A wire network of eight cells at flux 1/4 per square

· 1 1 2 3 4
5 6 1 7 3 ·
8 · · · · ·

Equal digits mark the unit squares of one cell, and thin wires follow the cells' outlines. With f = 1/4 flux quanta per square, bound the lowest eigenvalue λ of (−i d/ds − a)², where a is the vector potential along a wire and junctions are Kirchhoff. In a superconductor, λ sets the Little–Parks shift of Tc.

Bounds are rounded outwards (lower ones down, upper ones up). Percentages come from the printed bounds.

From the picture's lower left corner, the junctions are at A(3, 3), B(4, 3), C(5, 3), D(1, 2), E(3, 2), F(4, 2), G(5, 2), H(0, 1), I(1, 1), J(2, 1), K(3, 1), L(4, 1). A ring of length P whose flux is δ from an integer costs at least (2πδ/P)². Share out each wire's kinetic energy among rings:

cells enclosed | wires | P | flux | level | share | share×level ≥
1 | AD AE DJ EK JK | 8 | 3/4 | π²/256 | 1/4 | 0.0096
2 | AB AE BF EF | 4 | 1/4 | π²/64 | 1/4 | 0.0385
3 | BC BF CG FL GL | 6 | 1/2 | π²/36 | 1/4 | 0.0685
4 | CG CG′ | 4 | 1/4 | π²/64 | 1/2 | 0.0771
7 | EF EK FL KL | 4 | 1/4 | π²/64 | 1/4 | 0.0385
8 | HI HI′ | 4 | 1/4 | π²/64 | 1/4 | 0.0385
5, 6 | DH DJ HI IJ | 6 | 1/2 | π²/36 | 1/4 | 0.0685
5, 8 | DH DI HI′ | 6 | 1/2 | π²/36 | 1/4 | 0.0685
1, 2, 6, 7 | AB AD BF DI FL IJ JK KL | 10 | 3/2 | π²/100 | 1/2 | 0.0493
1, 5, 6, 8 | AD AE DH EK HI′ IJ JK | 12 | 3/2 | π²/144 | 1/4 | 0.0171
2, 3, 4, 7 | AB AE BC CG′ EK GL KL | 10 | 5/4 | π²/400 | 1/4 | 0.0061

No wire's shares may exceed 1 in all, and each wire collects share×level from every ring through it. The phase θ is for later.

wire | cells beside it | ℓ | θ = 2πf∫x dy | share used | cost per probability
AB | 2 | 1 | 0 | 1 | 0.0385 + 0.0493 + 0.0061 = 0.0939
AD | 1 | 3 | −π/2 | 1 | 0.0096 + 0.0493 + 0.0171 = 0.0760
AE | 1, 2 | 1 | −3π/2 | 1 | 0.0096 + 0.0385 + 0.0171 + 0.0061 = 0.0713
BC | 3 | 1 | 0 | 1/2 | 0.0685 + 0.0061 = 0.0746
BF | 2, 3 | 1 | −2π | 1 | 0.0385 + 0.0685 + 0.0493 = 0.1563
CG | 3, 4 | 1 | −5π/2 | 3/4 | 0.0685 + 0.0771 = 0.1456
CG′ | 4 | 3 | −3π | 3/4 | 0.0771 + 0.0061 = 0.0832
DH | 5 | 2 | 0 | 3/4 | 0.0685 + 0.0685 + 0.0171 = 0.1541
DI | 5, 6 | 1 | −π/2 | 3/4 | 0.0685 + 0.0493 = 0.1178
DJ | 1, 6 | 2 | −π | 1/2 | 0.0096 + 0.0685 = 0.0781
EF | 2, 7 | 1 | 0 | 1/2 | 0.0385 + 0.0385 = 0.0770
EK | 1, 7 | 1 | −3π/2 | 1 | 0.0096 + 0.0385 + 0.0171 + 0.0061 = 0.0713
FL | 3, 7 | 1 | −2π | 1 | 0.0685 + 0.0385 + 0.0493 = 0.1563
GL | 3 | 2 | −5π/2 | 1/2 | 0.0685 + 0.0061 = 0.0746
HI | 5, 8 | 1 | 0 | 1/2 | 0.0385 + 0.0685 = 0.1070
HI′ | 8 | 3 | π/2 | 3/4 | 0.0385 + 0.0685 + 0.0171 = 0.1241
IJ | 6 | 1 | 0 | 1 | 0.0685 + 0.0493 + 0.0171 = 0.1349
JK | 1 | 1 | 0 | 1 | 0.0096 + 0.0493 + 0.0171 = 0.0760
KL | 7 | 1 | 0 | 1 | 0.0385 + 0.0493 + 0.0061 = 0.0939

The cheapest wire bounds the whole, so λ ≥ 0.0713, set by AE and EK. From above, London's trial state has constant modulus. If its phase winds (1, 0, 1, 0, 0, 0, 0, 0) times around the cells, its loop currents 2πj obey Kirchhoff's equations, with lengths as resistances and winding − flux as the source:

8j₁ − j₂ − 2j₆ − j₇ = 1 − 3/4
−j₁ + 4j₂ − j₃ − j₇ = −1/4
−j₂ + 6j₃ − j₄ − j₇ = 1 − 1/2
−j₃ + 4j₄ = −1/4
4j₅ − j₆ − j₈ = −1/4
−2j₁ − j₅ + 4j₆ = −1/4
−j₁ − j₂ − j₃ + 4j₇ = −1/4
−j₅ + 4j₈ = −1/4

Thus j ≈ (−0.0097, −0.0692, 0.0520, −0.0495, −0.1085, −0.0945, −0.0692, −0.0896), and Σj×(right side) ≈ 0.1437. Times 4π², over the total length 28, this gives λ ≤ 0.2027. The windings (1, 0, 1, 0, 1, 0, 0, 0) give the next-lowest value, 0.3042.

Solving on each wire gives an exact count. The levels below k² number Σ⌊kℓ/π⌋ plus the negative pivots of the Hermitian matrix with diagonal Σ cot kℓ and off-diagonals −Σexp(iθ)/sin kℓ.

Here every kℓ is below π, so only the pivots count.

k | pivots, A to L | count
0.4217 | 4.77, 5.44, 3.68, 4.03, 4.94, 3.91, 1.26, 2.96, 3.39, 3.35, 2.57, 0.00068 | 0
0.4218 | 4.77, 5.44, 3.67, 4.02, 4.94, 3.90, 1.26, 2.96, 3.39, 3.35, 2.57, −0.0057 | 1

The count gives 0.177830 ≤ λ ≤ 0.177916. The rings reach 40% of that upper bound, and London's exceeds it by 14%.

The three methods at this and other fields:

flux f | rings' bound, best shares | λ | London's bound | windings
1/16 | 0.0195 | 0.0399 to 0.0400 | 0.0408 | (0, 0, 0, 0, 0, 0, 0, 0)
1/8 | 0.0544 | 0.106 to 0.107 | 0.120 | (1, 0, 0, 0, 0, 0, 0, 0)
3/16 | 0.0852 | 0.153 to 0.154 | 0.172 | (1, 0, 1, 0, 0, 0, 0, 0)
1/4 | 0.0768 | 0.177830 to 0.177916 | 0.203 | (1, 0, 1, 0, 0, 0, 0, 0)
3/8 | 0.0991 | 0.283 to 0.284 | 0.402 | (1, 0, 1, 0, 1, 0, 1, 0)
1/2 | 0.133 | 0.311 to 0.312 | 0.452 | (2, 0, 1, 0, 1, 0, 1, 0)